Sum-rule bounds on the polarizability of NO⁺

NO⁺ has a bond of 1.06 Å, with z pointing from N to O. Ĥ is the Coulomb Hamiltonian of 8 electrons (6 more are frozen) in 8 orbitals: 4σ² 1π⁴ 5σ² of Hartree–Fock (RHF) in aug-cc-pVDZ, and the 4 virtual combinations spanning their coupled response to an electric field along z. Its rounded integrals define a finite-basis problem, not the continuum one. Energies are in Eh, with totals counted from E(RHF) = −128.934 Eh. The Fock levels are 4σ −1.352 (75% on O), 1π −1.153 (63% on O), 5σ −1.140 (78% on N), v₁ −0.241 (64% on N), v₂ 0.256 and v₃ 0.457. Percentages are uncertified weights of orbitals on atoms and, below, of vectors in excitations i → a of the RHF determinant (only the largest are listed).

ψ is the lowest of 492 ¹A₁ states (in C₂v). An excited state n, at ω above it, has strength s = |⟨n|Z|ψ⟩|², where Z sums the electrons' coordinates. Bound α_zz = 2Σs/ω in atomic units, from the sums m_k = Σsωᵏ, which are expectation values in ψ, and a sharp floor under ω. Bounds are rounded outwards. Widths are taken from the printed bounds; other table entries, intermediate steps and diagnostics use unrounded values.

Z takes ψ into 491 excited ¹A₁ states, as 59% 1π → v₁, 26% 5σ → v₂ and 8.2% 4σ → v₃. The lowest (96% 1π → v₁) has ω ≥ Δ = 0.487. Both ψ and Δ come from an untimed diagonalization, and are then verified. The sums are m₀ = 3.77573, m₁ = 3.25908, m₂ = 2.89257 and m₃ = 2.67069. Putting every ω at Δ gives Unsöld's α_zz ≤ 2m₀/Δ = 7.5515/0.487 ≈ 15.6. The mean is a₁ = m₁/m₀ = 0.86317, so by convexity α_zz ≥ 7.5515/0.86317 ≈ 8.74. With the variance b₁² = m₂/m₀ − a₁² ≈ 0.02104, the worst case is a 2×2 matrix with elements a₁, b₁ and a* that has one level at Δ. That needs a* = 0.487 + 0.02104/(0.86317 − 0.487) ≈ 0.5429, so α_zz ≤ 7.5515/(0.86317 − 0.02104/0.5429) ≈ 9.16. From m₃ the true element is a₂ ≈ 1.326, and 7.5515/(0.86317 − 0.02104/1.326) ≈ 8.912 is a lower bound again. In general the sums through m_2k fix k Lanczos steps, and α_zz = 2m₀/(a₁ − b₁²/(a₂ − b₂²/…)). As the derivatives of 1/ω alternate in sign, this is too low when cut off after a_k (Gauss), and too high when closed by the a* that puts a pole at Δ (Radau):
k | a_k | b_k | a* | α_zz ≥ | ≤ | width/middle
1 | 0.8632 | 0.1451 | 0.5429 | 8.74 | 9.16 | 4.7%
2 | 1.326 | 0.5501 | 0.8736 | 8.912 | 8.972 | 0.67%
3 | 2.537 | 1.057 | 1.159 | 8.928 | 8.941 | 0.15%
4 | 3.408 | 1.464 | 1.440 | 8.9317 | 8.9346 | 0.032%
5 | 3.738 | 1.598 | 1.598 | 8.93237 | 8.93314 | 0.0086%

The 5 steps take 6 ms. At k = 2, Gauss puts the rounded strengths 3.487 at 0.821 and 0.288 at 1.368, and Radau 0.177 at 0.487, 3.523 at 0.864 and 0.076 at 1.712. The uncertified spectrum's main lines are 2.56 at 0.781 (89% 1π → v₁), 0.0540 at 0.959 (94% 1π² → v₁²) and 0.997 at 0.990 (89% 5σ → v₂). Radau's pole at Δ gives 8.1% of its bound, but that level is dark. The upper side has 66% of the unrounded slack. The oscillator strengths sum to 2m₁ = 6.52, against 8 active electrons.

For comparison, coupled Hartree–Fock with all electrons and all of aug-cc-pVDZ gives α_zz = 9.20 (uncertified). At a frequency ν < 0.487, 2/ω becomes 1/(ω − ν) + 1/(ω + ν). At k = 5, the ν² coefficient of α_zz lies in [13.066, 13.099], and α_zz(ν) in:
ν | k = 1 | k = 2 | k = 5
0.15 | [9.02, 9.57] | [9.210, 9.303] | [9.2368, 9.2385]
0.29 | [9.86, 11.06] | [10.14, 10.41] | [10.1932, 10.2016]
0.44 | [11.8, 20.3] | [12.3, 15.1] | [12.53, 12.69]

Changing N–O from 1.06 Å, with new orbitals:
N–O | Δ | m₀ | a₁ | b₁ | α_zz at k = 1 | at k = 5
0.90 Å | 0.655 | 3.285 | 0.9780 | 0.111 | [6.71, 6.85] | [6.77541, 6.77547]
1.20 Å | 0.383 | 4.235 | 0.7937 | 0.166 | [10.67, 11.56] | [11.0555, 11.0581]
1.40 Å | 0.276 | 4.800 | 0.7207 | 0.198 | [13.3, 15.7] | [14.2290, 14.2365]

So α_zz rises at each step from 0.90 Å to 1.40 Å.